Closed-form bounds for a C₂₄H₁₆ hydrocarbon with five hexagons in the Hubbard model

The molecule is C₂₄H₁₆, with the SMILES C=Cc1cc2ccc(-c3ccccc3)c3ccc4cccc1c4c23. Its 24 carbons, numbered in that order, have one π orbital each, and the 28 bonds are 1–2–…–14, 15–16–…–24, 3–22, 5–24, 8–15, 9–14, 15–24 and 18–23. The Hamiltonian is H = −t Σ hᵢⱼ + U Σ nᵢ↑nᵢ↓, where hᵢⱼ = Σσ (c†ᵢσ cⱼσ + h.c.) hops along a bond. Here t = 1 and U = 2, so energies are in units of t.

We bracket E₀, the lowest energy of this finite lattice model with 24 π electrons, from the bond graph and its spectrum. Working figures are rounded, while bounds come from interval arithmetic.

Bounds are rounded outwards (lower ones down, upper ones up), and working figures to the nearest. Gaps and percentages come from the printed bounds, and a percentage after “at least” is rounded down.

The graph is bipartite, with the 12 atoms 1, 3, 5, 7, 9, 11, 13, 15, 17, 19, 21 and 23 on one sublattice and 12 on the other, so by Lieb's theorem the ground state has spin 0. Its adjacency matrix A has no zero eigenvalues, and the eigenvalues are ±x, where y = x² solves y¹² − 28y¹¹ + 337y¹⁰ − … + 144 = 0. So x = 2.5812, 2.2321, 1.9311, 1.9187, 1.4498, 1.4142, 1.2003, 1 (twice), 0.8334, 0.7598 and 0.3607. Dropping the repulsion gives E₀ ≥ −2Σx ≥ −33.363.

Langer and Mattis's bound splits H − 12 by spin, into two copies of Tσ + 0.5Σsᵢ(nᵢσ − ½), where Tσ is one spin's hopping and sᵢ = 2nᵢ,−σ − 1 = ±1 is conserved. With s the diagonal matrix of those signs, each is at least −½tr√(A² + 0.25 − 0.5(As + sA)). Changing sign on one sublattice reverses only the last term, so by concavity it can be dropped:
E₀ ≥ 12 − tr√(A² + 0.25) ≈ 12 − 2(2.6292 + 2.2874 + 1.9948 + 1.9828 + 1.5336 + 1.5000 + 1.3003 + 2×1.1180 + 0.9719 + 0.9096 + 0.6165) = −23.9242, and the certified bound is E₀ ≥ −23.925.

Counting closed walks avoids the eigenvalues. From tr A² = 56, Jensen's inequality gives E₀ ≥ 12 − 24√(7/3 + 0.25) ≥ −26.575. The graph has 28 bonds, 41 two-bond paths, 62 three-bond paths, nine three-armed stars and five 6-cycles, so tr A⁴ = 2×28 + 4×41 = 220 and tr A⁶ = 2×28 + 12×41 + 6×62 + 12×9 + 12×5 = 1088. The Gauss rule with these moments of y = x² has nodes at the roots of 134y² − 862y + 783, 1.0946 and 5.3382, with weights 16.9943 and 7.0057. It can only overestimate √(y + 0.25), whose fourth derivative is negative, so E₀ ≥ −24.268, which recovers 87% of the 2.650 that Jensen lost.

From above, the free determinant has double occupancy 1/4 on each atom, so E₀ ≤ 12 − 2Σx ≤ −21.362. A self-consistent unrestricted determinant reaches −21.366, with |n↑ − n↓| = 0.33 (1), 0.22 (2), 0.20 (4), 0.14 (3), 0.13 (6), 0.11 (19, 21), 0.10 (8, 17), 0.09 (16), 0.08 (5, 7, 20), 0.07 (22), 0.06 (15, 18, 24), 0.05 (10, 12, 14, 23), 0.04 (9) and 0.03 (11, 13) on the atoms in brackets.

The free determinant Φ can also be mixed with Σ(nᵢ↑ − ½)(nᵢ↓ − ½)Φ. Φ's bond orders pᵢⱼ = (sign A)ᵢⱼ run from 0.394 on 8–9 to 0.897 on 1–2. Before rounding, they have Σp⁴ = 4.3298 over all pairs and Σp³ = 6.4884 over bonds. By Wick's theorem the new state has norm² v = (24 + 2×4.3298)/16 = 2.0412, and lies (33.3626 + 2×6.4884)/(4v) = 5.6755 above Φ. This two-state mixture has about −21.3626 + 2.83775 − √(2.83775² + 4v), and gives E₀ ≤ −22.551.

With the two-state mixture, −23.925 ≤ E₀ ≤ −22.551, a gap of 6.1% of that state's binding energy from separate atoms. A matrix-product state of bond dimension 200 reaches −22.895, so at least 25% of that gap is on the upper side. Redoing the closed-form constructions at other U gives:

U | E₀ ≥ | ≤ free determinant | ≤ two-state mixture | gap to the best of these
0.25 | −31.907 | −31.862 | −31.884 | 0.072%
0.5 | −30.539 | −30.362 | −30.451 | 0.29%
1 | −28.051 | −27.362 | −27.701 | 1.3%
3 | −20.688 | −15.362 | −17.665 | 17%
4 | −18.115 | −9.362 | −12.905 | 40%